Temple and Schur bounds for Ni₅ as a bow tie

All 5 sites are Ni²⁺ (s = 1). H = Σ J Sᵢ·Sⱼ over 6 bonds (model values, cm⁻¹):
J = 20 on 2–3
J = 11 on 1–2
J = 10 on 1–3, 1–4, 1–5, 4–5
Bound E(S), the lowest energy of total spin S, and find the ground state's spin.

Bounds are rounded outwards (lower ones down, upper ones up), and the squared elements w and the terms of Schur's sum are rounded up. Errors and differences come from the printed numbers.

With S(…) summing spins, H is H₀ = 20 S₂·S₃ + 10 S₄·S₅ + 10 S₁·S(2,3,4,5) plus V = S₁·S₂. If S(2,3), S(4,5) and S(2,3,4,5) have spins a, b and c, H₀ has Kambe's levels ε = 10 a(a+1) + 5 b(b+1) − 5 c(c+1) + 5 S(S+1) − 70. Also S₁·S₂ ≥ −1×(1 + 1) = −2.

By Weyl, a sector's nth level is at least its nth ε − 2; ρ is this bound for n = 2. Its first Kambe state has ⟨H⟩ = η ≥ E, where each bond of V adds J × projection factors × the dot product of the groups it joins. V's squared elements w to other states follow from 6j symbols, and only nonzero ones are listed. Temple gives E ≥ η − Σw/(ρ − η) if η < ρ. The Schur complement gives E ≥ L if L < ρ and Σ w/(ε − 2 − L) ≤ η − L.

S = 0, 6 multiplets: (a, b, c) = (0, 1, 1) at ε = −70, (1, 0, 1) at −60, (1, 1, 1) at −50, (1, 2, 1) at −30, …
  η = −70 + 0 = −70, and ρ = −62.
  To (1, 1, 1) at −50: w < 1.3334
  Temple: E ≥ −70 − 1.3334/8 ≥ −70.1667.
  Schur: L = −70.0738 works, as 1.3334/18.0738 ≤ 0.073776 ≤ 0.0738.

S = 1, 15 multiplets: (a, b, c) = (0, 0, 0) at ε = −60, (0, 1, 1) at −60, (0, 2, 2) at −60, (1, 1, 2) at −60, …
  η = −60 + 0 = −60. The lowest ε is degenerate, so Weyl's E ≥ −62 stands.

Diagonalization certifies −70.068163 ≤ E(0) ≤ −70.068162. Errors from that upper end, relative to η − E ≈ −70 + 70.068162 = 0.068162, with Schur and Ritz keeping the lowest Kambe states exactly:
  Weyl: ≥ −72 (2834%)
  Temple: ≥ −70.1667 (145%)
  1 to 2 states: ≥ −70.0738 (8.3%), ≤ −70 (100%)
  3 states: ≥ −70.068163 (<0.01%), ≤ −70.068137 (0.037%)
Second-order perturbation theory, −70 − 1.3334/20 ≈ −70.0667, is too high by 2.1% of η − E.

For other spins Weyl gives E(2) ≥ −52 from (1, 2, 3), E(3) ≥ −22 from (1, 2, 3), E(4) ≥ 18 from (1, 2, 3), and no less for the rest. So S = 0 is lowest, by between −62 + 70.068162 = 8.068162 and −60 + 70.068163 = 10.068163 cm⁻¹.